A moment bootstrap for the Hubbard model on a branched chain with five sites per cell at n = 1

Spin-½ electrons move on an infinite one-dimensional lattice with sites A, B, C, D and E in each cell. Each cell's bonds, with the far end's cell offset in brackets, are of three types:
  α: A–B, A–D
  β: B–E, C–D
  γ: A–A(1)
Coordination numbers are 4 for A, 2 for B and D, and 1 for C and E.

  H = −Σ_bonds t T_ij + Σ_sites (U/2) q_i²,

with T_ij = Σ_σ (c†_iσ c_jσ + h.c.) and q_i = n_i − 1. Here t = 1 and U = 4. There is n = 1 electron per site, and e is the ground-state energy per site. Which families of operators raise the lower bound on e most?

Bounds on e are rounded outwards (lower ones down, upper ones up). Gaps and percentages come from the rounded bounds.

For any operators O_a, the matrix ⟨O_a† O_b⟩ is positive semidefinite. The expectation values (moments) of a ground state averaged over the symmetries of H, particle–hole included, obey this. So the least energy of all symmetric moments that do, and that have the given density, is a lower bound, which a sum of squares certifies. Sites are named by position, so B1 is site B of cell 1. The equations of motion
  [c↑(A1), H] = −[c↑(A0) + c↑(B1) + c↑(D1) + c↑(A2)] + 4(n↓(A1) − ½) c↑(A1),
  [c↑(B0), H] = −[c↑(A0) + c↑(E0)] + 4(n↓(B0) − ½) c↑(B0),
  [c↑(C0), H] = 4(n↓(C0) − ½) c↑(C0) − c↑(D0)
suggest which O to try.

Positive density matrices on single bonds, kept throughout, give e ≥ −1.23607. At that optimum the amplitudes g = ⟨c†_i↑ c_j↑⟩ around site A have Σg² = 4 × 0.4472² ≈ 0.800, above Pauli's limit ⟨n↑⟩(1 − ⟨n↑⟩) = 0.500 × 0.500 ≈ 0.250. Operators are taken from windows: those of radius 0 to 5, counted in bonds, around the site C0 hold 1, 2, 3, 6, 13 and 23 sites. Taking as O every c_i and c†_i in the largest window gives −0.90636. That optimum has Σg² = 2 × 0.297² + 2 × 0.180² ≈ 0.241. The site is empty, spin up, spin down or doubly occupied with probabilities 0.0496, 0.4504, 0.4504 and 0.0496, for which Cauchy–Schwarz allows 0.4504(√0.0496 + √0.0496)² ≈ 0.089, so no state has these moments. Adding b_iσ = (2n_i,−σ − 1)c_iσ gives −0.64823. With windows of radius 0, 1, 2, 3 and 5 this bound is −1.23607, −1.23607, −0.95516, −0.67342 and −0.64823.

Upper bounds come from trial states. Uncorrelated sites, filled at random so as to minimize just the on-site terms, have energy 0. A Hartree–Fock state in a doubled cell (local spins up to 0.44, hardly any net spin) gives e ≤ −0.45563. Matrix-product states of bond dimension 16, 40 and 100 give e ≤ −0.55928, −0.56485 and −0.56652. A gap is the distance from a lower bound to −0.56652, relative to the energy 0.56652 gained over the uncorrelated sites.

Each round now tries every remaining family and keeps the best. One-site operators fill the window of radius 4, and the others that of radius 3, which has 5 bonds. Here a pair i, j is a bond; a triple i, j, k is any three connected sites; l is two bonds from i; S is the spin. Adjoints and all spin components are included. The 3-site ρ is the density matrix of the sites A0 B0 D0, A0 B0 E0, A0 B0 A1 and A0 A1 A2. A ground state also has ⟨[H, O]⟩ = 0, which is tried for number-conserving O of low degree whose equation needs no new moments. Each entry is the rise of the rounded lower bound, in percent of the distance 0.08171 from −0.64823 to the upper bound, and 0 stands for anything under 0.05.
family | new moments at first | round 1 | round 2 | round 3 | round 4 | round 5 | round 6
{n_i, n_i², S_i, c†_i c_j} | 93 | 12.4 | 0.1 | 0 | 0.1 | 0.4 | 0.1
{c_i c_i, c_i c_j} | 30 | 0 | 0 | 0 | 0 | 0.3 | 0.1
q_i c_j | 76 | 14.1 | 0.9 | 1.2 | 2.2 | 2.8 | 1.8
S_i c_j | 80 | 56.9 | kept | kept | kept | kept | kept
c†_i c_j c_j | 74 | 8.0 | 1.1 | 1.5 | 1.4 | 1.7 | 1.4
q_i q_j | 10 | 0 | 0 | 0 | 0 | 0 | 0
{c†_i b_j, b†_i b_j} | 70 | 1.1 | 0 | 0 | 0 | 0 | 0
S_i b_j | 80 | 27.5 | 6.6 | kept | kept | kept | kept
c†_i c_j c_k | 338 | 17.4 | 4.6 | 4.1 | kept | kept | kept
c_i c_l | 26 | 0 | 0 | 0 | 0 | 0 | 0
S_i c_l | 117 | 16.8 | 4.8 | 2.7 | 2.5 | 3.1 | kept
3-site ρ | 128 | 35.4 | 2.9 | 2.1 | 1.7 | 3.0 | 2.8
⟨[H, O]⟩ = 0 | 0 | 0.4 | 1.0 | 3.4 | 4.0 | kept | kept
Once S_i b_j is in, the gain from ⟨[H, O]⟩ = 0 grows from 1.0% to 3.4%. Most of what 3-site ρ offered in round 1 is also supplied by S_i c_j. Most of what S_i b_j offered in round 1 is also supplied by S_i c_j.

In the ladder each row adds to those above it. The last columns are some uncertified means at one optimum. Sums and limits use their unrounded values.
added | moments | largest matrix | seconds for this solve alone | lower bound | gap | T_ij on α | T_ij on β | T_ij on γ | S_i·S_j on α | S_i·S_j on γ | Σg² | its Cauchy–Schwarz limit
bonds only | 21 | 4 | <0.1 | −1.23607 | 118% | 1.789 | 1.789 | 1.789 | −0.543 | −0.543 | 0.800 | 0.200
c_i | 36 | 23 | <0.1 | −0.90636 | 60% | 1.186 | 1.290 | 0.721 | −0.661 | −0.496 | 0.241 | 0.089
b_i | 82 | 46 | <0.1 | −0.64823 | 14% | 0.842 | 1.257 | 0.736 | −0.398 | −0.347 | 0.156 | 0.176
S_i c_j | 162 | 56 | <0.1 | −0.60171 | 6.2% | 0.762 | 1.266 | 0.836 | −0.193 | −0.226 | 0.160 | 0.194
S_i b_j | 252 | 66 | <0.1 | −0.59635 | 5.3% | 0.748 | 1.276 | 0.847 | −0.185 | −0.187 | 0.160 | 0.198
c†_i c_j c_k | 666 | 108 | 0.7 | −0.59299 | 4.7% | 0.733 | 1.281 | 0.848 | −0.174 | −0.183 | 0.157 | 0.197
⟨[H, O]⟩ = 0 | 666 | 108 | 0.6 | −0.58974 | 4.1% | 0.669 | 1.299 | 0.870 | −0.166 | −0.208 | 0.151 | 0.194
S_i c_l | 828 | 122 | 0.9 | −0.58719 | 3.6% | 0.660 | 1.307 | 0.877 | −0.154 | −0.210 | 0.151 | 0.195
3-site ρ | 870 | 122 | 0.8 | −0.58488 | 3.2% | 0.641 | 1.321 | 0.892 | −0.138 | −0.222 | 0.151 | 0.197
all the others at once | 1247 | 142 | 2 | −0.58281 | 2.9% | 0.637 | 1.326 | 0.901 | −0.131 | −0.230 | 0.152 | 0.199
A spin with four neighbours has Σ_j S_i·S_j ≥ −1.5. In the row 'b_i', site A holds a spin with probability 0.772, which allows −1.158, yet the sum is −1.489. The later rows respect this to 0.01 at that site.

From the bound −0.58488 after round 6, leaving out c_i costs 0.03028; b_i costs 0.02213; S_i c_j costs 0.00746; S_i b_j costs 0.00474; ⟨[H, O]⟩ = 0 costs 0.00444; c†_i c_j c_k costs 0.00301; S_i c_l costs 0.00244; 3-site ρ costs 0.00231.

The gap 0.01629 of the best bound splits among the terms of H by the difference of their uncertified means:
term | coefficient per site | mean in the bound | in the best trial state | part of the gap
q_i² on A | 0.4 | 0.27431 | 0.27519 | 0.0004
q_i² on B and D | 0.8 | 0.19269 | 0.19886 | 0.0049
q_i² on C and E | 0.8 | 0.14809 | 0.14823 | 0.0001
T_ij on α bonds | −0.4 | 0.63681 | 0.67814 | −0.0165
T_ij on β bonds | −0.4 | 1.32571 | 1.30768 | 0.0072
T_ij on γ bonds | −0.2 | 0.90074 | 0.79968 | 0.0202

Result: −0.58281 ≤ e ≤ −0.56652, a gap of 2.9%. The best mean-field energy found, −0.45563, is too high by 0.11089 to 0.12718.